A lower bound worked in full for chloroethylene (H₂CCHCl), (4e, 4o)

The model geometry is planar Cs, with these bond lengths in Å: C1–C2 1.32; C2–Cl 1.72; C1–H1 1.08; C1–H2 1.08; C2–H3 1.08. Angles: Cl–C2–C1 123°, H1–C1–C2 120°, H2–C1–C2 122°, H3–C2–C1 124°. Dihedral: H1–C1–C2–Cl 180°. H is the Coulomb Hamiltonian of 4 electrons in the 4 natural orbitals of a ¹A′ CASSCF/def2-SVP solution, with 14 inner orbitals (12 a′, 2 a″) kept full.

Orbitals (Cs labels; main atomic weights):
1 (a′): σ(C2–Cl); Cl 3p 61%, C2 2p 28%
2 (a″): π(C1–C2); C1 2p 50%, C2 2p 50%
3 (a″): π*(C1–C2); C1 2p 50%, C2 2p 48%
4 (a′): σ*(C2–Cl); Cl 3p 36%, C2 2p 34%

With E_pq = Σ_σ a†_pσ a_qσ, and leaving out the constant energy of the nuclei and inner orbitals, H = Σ h_pq E_pq + ½ Σ (pq|rs)(E_pq E_rs − δ_qr E_ps). The integrals below, rounded to whole millihartrees (mEh), define this finite model, whose lower bounds say nothing about the continuum. Those not related to them by permutation symmetry are zero.
h₁₁ = −1883, h₂₂ = −1505, h₃₃ = −1242, h₄₄ = −1256, h₁₄ = 215, h₂₃ = −180
(11|11) = 567, (22|22) = 460, (33|33) = 495, (44|44) = 603, (11|22) = 326, (11|33) = 350, (11|44) = 561, (22|33) = 465, (22|44) = 359, (33|44) = 392
(12|12) = 11, (13|13) = 16, (14|14) = 151, (23|23) = 139, (24|24) = 12, (34|34) = 21
(11|14) = −44, (11|23) = 94, (12|13) = 13, (12|24) = −10, (12|34) = −14, (13|24) = −12, (13|34) = −17, (14|22) = −93, (14|23) = −48, (14|33) = −108, (14|44) = −89, (22|23) = 6, (23|33) = 15, (23|44) = 115, (24|34) = 15

Enclose its lowest singlet energy E by a trial state and a certificate short enough to check.

Energy bounds are rounded outwards (lower ones down, upper ones up), and floors on eigenvalues and the certificate's constant are rounded down. Gaps come from the printed energies.

The determinant Φ with occupations |2200⟩ has E₀ = 2h₁₁ + 2h₂₂ + (11|11) + (22|22) + 4(11|22) − 2(12|12) = −4467. These orthogonal functions have its spin:
E₃₂²Φ/2, with coupling to Φ (23|23) = 139, lies −2h₂₂ + 2h₃₃ − (22|22) + (33|33) − 4(11|22) + 4(11|33) + 2(12|12) − 2(13|13) = 647 above it
E₄₁²Φ/2, with coupling to Φ (14|14) = 151, lies −2h₁₁ + 2h₄₄ − (11|11) + (44|44) − 4(11|22) + 4(22|44) + 2(12|12) − 2(24|24) = 1420 above it
E₃₂E₄₁Φ, with squared norm 4 and coupling to Φ −2(13|24) + 4(14|23) = −168
E₃₁²E₄₂²Φ/4, with coupling to Φ 0
On Φ and these, H − E₀ has the lower triangle [0; 139, 647; 151, 0, 1420; −168, −164, −164, 5176; 0, 151, 139, −168, 2095]. The coefficients 1, −0.2, −0.1, 0.02, 0.02 give E ≤ −4467 − 49.462/1.052 ≤ −4514.01. Full CI, which is numerically exact, gives E ≤ −4515.234, so the correlation energy E₀ − E is 48.234 mEh.

On 4 electrons, H is a sum over pairs of K = (h + h′)/3 + v, where h and h′ act on the pair's two electrons and v is their repulsion. A singlet has on average 3 singlet and 3 triplet pairs. Each costs at least K's lowest eigenvalue for its spin (the D condition). The normalized pair 11 has 2×(−1883)/3 + 567 = −688.3, and 12 has (−1883 − 1505)/3 + 326 ± 11. Here are K's blocks, as rounded lower triangles, each with a floor on its eigenvalues that was proved by exact elimination.
Singlet 11, 14, 22, 23, 33, 44: [−688.3; 39.1, −334.3; 11.0, −14.1, −543.3; 18.4, −26.0, −76.4, −311.7; 16.0, −24.0, 139.0, −63.6, −333.0; 151.0, −24.5, 12.0, 21.2, 21.0, −234.3] ≥ −740.2
Singlet 12, 13, 24, 34: [−792.3; 47.0, −675.7; −31.3, −62.0, −549.3; −60.0, −53.3, 70.0, −419.7] ≥ −813.2
Triplet 12, 13, 24, 34: [−814.3; 21.0, −707.7; 11.3, 34.0, −573.3; 36.0, 19.3, 40.0, −461.7] ≥ −821.2
Triplet 14, 23: [−636.3; −2.0, −589.7] ≥ −636.5
So E ≥ −3×813.2 − 3×821.2 = −4903.2, a gap of 804% of the correlation energy.

Holes give the Q condition. The full shell has the Fock elements F₁₁ = −1883 + 567 + 2×326 − 11 + 2×350 − 16 + 2×561 − 151 = 980, F₂₂ = −1505 + 460 + 2×326 − 11 + 2×465 − 139 + 2×359 − 12 = 1093, F₃₃ = −1242 + 495 + 2×350 − 16 + 2×465 − 139 + 2×392 − 21 = 1491, F₄₄ = −1256 + 603 + 2×561 − 151 + 2×359 − 12 + 2×392 − 21 = 1787, F₁₄ = −293 and F₂₃ = 231, and the energy tr(h + F) = −535. Its 4 holes have −F for h and the same repulsion, and form 3 singlet and 3 triplet pairs.
Singlet 11, 14, 22, 23, 33, 44: [−86.3; 75.9, −210.3; 11.0, −14.1, −268.7; 18.4, −26.0, −100.4, −257.3; 16.0, −24.0, 139.0, −87.7, −499.0; 151.0, 12.3, 12.0, 21.2, 21.0, −588.3] ≥ −634.5
Singlet 12, 13, 24, 34: [−354.0; 30.0, −457.7; −5.3, −62.0, −589.0; −60.0, −27.3, 53.0, −679.7] ≥ −712.0
Triplet 12, 13, 24, 34: [−376.0; 4.0, −489.7; −14.7, 34.0, −613.0; 36.0, −6.7, 23.0, −721.7] ≥ −731.4
Triplet 14, 23: [−512.3; −2.0, −535.3] ≥ −535.6
So E ≥ −535 − 3×712.0 − 3×731.4 = −4865.2, a gap of 726%.

Subtracting squares first does better. Let γ_pq = ⟨E_pq⟩ and Γ_pq,rs = Σ_στ ⟨a†_pσ a†_qτ a_sτ a_rσ⟩ = Γ_qp,sr = Γ_rs,pq in a real state, so that ⟨H⟩ = Σ h_pq γ_pq + ½ Σ (pr|qs) Γ_pq,rs. ‖B‖² is ⟨B†B⟩ summed over any spin components, P†_pq = a†_p↑a†_q↓ + a†_q↑a†_p↓ (one term if p = q), and σ_pq = a†_p σ a_q with Pauli's matrices.
s₁ = ‖P†₂₂ − 0.25P†₂₃ + 0.19P†₃₃‖² = 1.1611 − 1.0625γ₂₂ − 0.0986γ₃₃ + 0.595γ₂₃ + 0.5Γ₂₂,₂₂ + 0.0625Γ₂₃,₂₃ + 0.0625Γ₂₃,₃₂ + 0.01805Γ₃₃,₃₃ − 0.5Γ₂₂,₂₃ + 0.19Γ₂₂,₃₃ − 0.095Γ₂₃,₃₃
s₂ = ‖P†₁₄ + 0.46P†₁₁‖² = 2.2116 − 1.2116γ₁₁ − γ₄₄ − 0.92γ₁₄ + 0.1058Γ₁₁,₁₁ + Γ₁₄,₁₄ + Γ₁₄,₄₁ + 0.92Γ₁₁,₁₄
s₃ = ‖E₁₄ − 0.17E₂₃ − 0.14E₃₂ + 0.13E₄₁‖² = 0.0169γ₁₁ + 0.0196γ₂₂ + 0.0289γ₃₃ + γ₄₄ + 1.0169Γ₁₄,₄₁ + 0.0485Γ₂₃,₃₂ + 0.26Γ₁₁,₄₄ − 0.3242Γ₁₂,₄₃ − 0.3764Γ₁₃,₄₂ + 0.0476Γ₂₂,₃₃
s₄ = ‖E₁₂ + 0.66E₁₃ − 0.33E₄₃‖² = γ₂₂ + 0.5445γ₃₃ + 1.32γ₂₃ + Γ₁₂,₂₁ + 0.4356Γ₁₃,₃₁ + 0.1089Γ₃₄,₄₃ + 1.32Γ₁₂,₃₁ − 0.66Γ₁₃,₂₄ − 0.4356Γ₁₃,₃₄
s₅ = ‖P†₁₁ + 0.22P†₂₂ + 0.12P†₄₄ + 0.09P†₃₃‖² = 1.0709 − γ₁₁ − 0.0484γ₂₂ − 0.0081γ₃₃ − 0.0144γ₄₄ + 0.5Γ₁₁,₁₁ + 0.0242Γ₂₂,₂₂ + 0.00405Γ₃₃,₃₃ + 0.0072Γ₄₄,₄₄ + 0.22Γ₁₁,₂₂ + 0.09Γ₁₁,₃₃ + 0.12Γ₁₁,₄₄ + 0.0198Γ₂₂,₃₃ + 0.0264Γ₂₂,₄₄ + 0.0108Γ₃₃,₄₄
s₆ = ‖σ₁₄ − 0.11σ₄₁ + 0.04σ₃₂‖² = 0.0363γ₁₁ + 0.0048γ₂₂ + 3γ₄₄ − 2.0242Γ₁₄,₁₄ − 1.0121Γ₁₄,₄₁ − 0.0032Γ₂₃,₂₃ − 0.0016Γ₂₃,₃₂ + 0.66Γ₁₁,₄₄ − 0.16Γ₁₂,₃₄ − 0.08Γ₁₂,₄₃ + 0.0176Γ₁₃,₂₄ + 0.0088Γ₁₃,₄₂
s₇ = ‖P†₂₂ − 0.24P†₁₁ + 0.18P†₃₃ + 0.01P†₄₄‖² = 1.0901 − 0.0576γ₁₁ − γ₂₂ − 0.0324γ₃₃ − 0.0001γ₄₄ + 0.0288Γ₁₁,₁₁ + 0.5Γ₂₂,₂₂ + 0.0162Γ₃₃,₃₃ + 0.00005Γ₄₄,₄₄ − 0.24Γ₁₁,₂₂ − 0.0432Γ₁₁,₃₃ − 0.0024Γ₁₁,₄₄ + 0.18Γ₂₂,₃₃ + 0.01Γ₂₂,₄₄ + 0.0018Γ₃₃,₄₄
s₈ = ‖σ₁₄ + 0.92σ₂₂‖² = 2.5392γ₂₂ + 3γ₄₄ − 2Γ₁₄,₁₄ − Γ₁₄,₄₁ − 2.5392Γ₂₂,₂₂ − 3.68Γ₁₂,₂₄ − 1.84Γ₁₂,₄₂
s₉ = ‖E₁₃ − 0.5E₁₂ + 0.48E₄₃‖² = 0.25γ₂₂ + 1.2304γ₃₃ − γ₂₃ + 0.25Γ₁₂,₂₁ + Γ₁₃,₃₁ + 0.2304Γ₃₄,₄₃ − Γ₁₂,₃₁ − 0.48Γ₁₃,₂₄ + 0.96Γ₁₃,₃₄

In ⟨H⟩ − 284.8s₁ − 96.9s₂ − 241s₃ − 28s₄ − 75s₅ − 90.5s₆ − 35s₇ − 4.1s₈ − 15s₉, these coefficients change:
constant: −1.1611×284.8 − 2.2116×96.9 − 1.0709×75 − 1.0901×35 ≥ −663.46
γ₁₁: −1883 + 1.2116×96.9 − 0.0169×241 + 75 − 0.0363×90.5 + 0.0576×35 ≈ −1695.94
γ₂₂: −1505 + 1.0625×284.8 − 0.0196×241 − 28 + 0.0484×75 − 0.0048×90.5 + 35 − 2.5392×4.1 − 0.25×15 ≈ −1211.09
γ₃₃: −1242 + 0.0986×284.8 − 0.0289×241 − 0.5445×28 + 0.0081×75 + 0.0324×35 − 1.2304×15 ≈ −1252.84
γ₄₄: −1256 + 96.9 − 241 + 0.0144×75 − 3×90.5 + 0.0001×35 − 3×4.1 ≈ −1682.82
γ₁₄: 430 + 0.92×96.9 ≈ 519.15
γ₂₃: −360 − 0.595×284.8 − 1.32×28 + 15 ≈ −551.42
Γ₁₁,₁₁: 283.5 − 0.1058×96.9 − 0.5×75 − 0.0288×35 ≈ 234.74
Γ₁₂,₂₁: 11 − 28 − 0.25×15 = −20.75
Γ₁₃,₃₁: 16 − 0.4356×28 − 15 ≈ −11.2
Γ₁₄,₁₄: 561 − 96.9 + 2.0242×90.5 + 2×4.1 ≈ 655.49
Γ₁₄,₄₁: 151 − 96.9 − 1.0169×241 + 1.0121×90.5 + 4.1 ≈ −95.28
Γ₂₂,₂₂: 230 − 0.5×284.8 − 0.0242×75 − 0.5×35 + 2.5392×4.1 ≈ 78.7
Γ₂₃,₂₃: 465 − 0.0625×284.8 + 0.0032×90.5 ≈ 447.49
Γ₂₃,₃₂: 139 − 0.0625×284.8 − 0.0485×241 + 0.0016×90.5 ≈ 109.66
Γ₃₃,₃₃: 247.5 − 0.01805×284.8 − 0.00405×75 − 0.0162×35 ≈ 241.49
Γ₃₄,₄₃: 21 − 0.1089×28 − 0.2304×15 ≈ 14.49
Γ₄₄,₄₄: 301.5 − 0.0072×75 − 0.00005×35 ≈ 300.96
Γ₁₁,₁₄: −88 − 0.92×96.9 ≈ −177.15
Γ₁₁,₂₂: 11 − 0.22×75 + 0.24×35 = 2.9
Γ₁₁,₃₃: 16 − 0.09×75 + 0.0432×35 ≈ 10.76
Γ₁₁,₄₄: 151 − 0.26×241 − 0.12×75 − 0.66×90.5 + 0.0024×35 ≈ 19.69
Γ₁₂,₂₄: −20 + 3.68×4.1 ≈ −4.91
Γ₁₂,₃₁: 26 − 1.32×28 + 15 = 4.04
Γ₁₂,₃₄: −24 + 0.16×90.5 = −9.52
Γ₁₂,₄₂: −186 + 1.84×4.1 ≈ −178.46
Γ₁₂,₄₃: −96 + 0.3242×241 + 0.08×90.5 ≈ −10.63
Γ₁₃,₂₄: −28 + 0.66×28 − 0.0176×90.5 + 0.48×15 ≈ −3.91
Γ₁₃,₃₄: −34 + 0.4356×28 − 0.96×15 ≈ −36.2
Γ₁₃,₄₂: −96 + 0.3764×241 − 0.0088×90.5 ≈ −6.08
Γ₂₂,₂₃: 12 + 0.5×284.8 = 154.4
Γ₂₂,₃₃: 139 − 0.19×284.8 − 0.0476×241 − 0.0198×75 − 0.18×35 ≈ 65.63
Γ₂₂,₄₄: 12 − 0.0264×75 − 0.01×35 = 9.67
Γ₂₃,₃₃: 30 + 0.095×284.8 ≈ 57.06
Γ₃₃,₄₄: 21 − 0.0108×75 − 0.0018×35 ≈ 20.13
Sharing each, unrounded, among its equal moments gives new integrals, and a new K.
Singlet 11, 14, 22, 23, 33, 44: [−661.15; −2.90, −566.04; 2.90, −14.14, −650.00; 18.38, −26.00, −20.79, −264.17; 10.76, −24.04, 65.63, −89.63, −352.25; 19.69, −3.50, 9.67, 21.21, 20.13, −519.96] ≥ −664.96
Singlet 12, 13, 24, 34: [−663.76; 4.12, −644.12; −5.16, −5.00, −593.64; −10.07, −39.58, 38.10, −572.06] ≥ −664.88
Triplet 12, 13, 24, 34: [−622.26; 0.08, −621.73; 0.25, 1.09, −617.64; 0.55, 3.37, 8.10, −601.05] ≥ −622.30
Triplet 14, 23: [−375.48; −2.00, −483.48] ≥ −483.52
So E ≥ −663.46 − 3×664.96 − 3×622.30 = −4525.24, a gap of 21%, and with the short trial state −4525.24 ≤ E ≤ −4514.01.

What each square buys, with the weights optimized afresh each time:
square | E ≥ with those up to it | E ≥ with all but it
s₁ | −4696.9 | −4633.1
s₂ | −4595.5 | −4600.9
s₃ | −4580.8 | −4573.5
s₄ | −4567.4 | −4548.3
s₅ | −4554.0 | −4563.8
s₆ | −4537.5 | −4543.5
s₇ | −4529.8 | −4537.1
s₈ | −4526.8 | −4529.4
s₉ | −4525.0 | −4526.8

A semidefinite program over all squares of aa, a†a† and a†a (DQG) certifies −4516.910 (a gap of 3.5%, in 0.02 s). Adding T1 and T2′, the sums of two squares of cubic operators whose three-electron terms cancel, gives −4515.266 (a gap of 0.066%, in 0.05 s).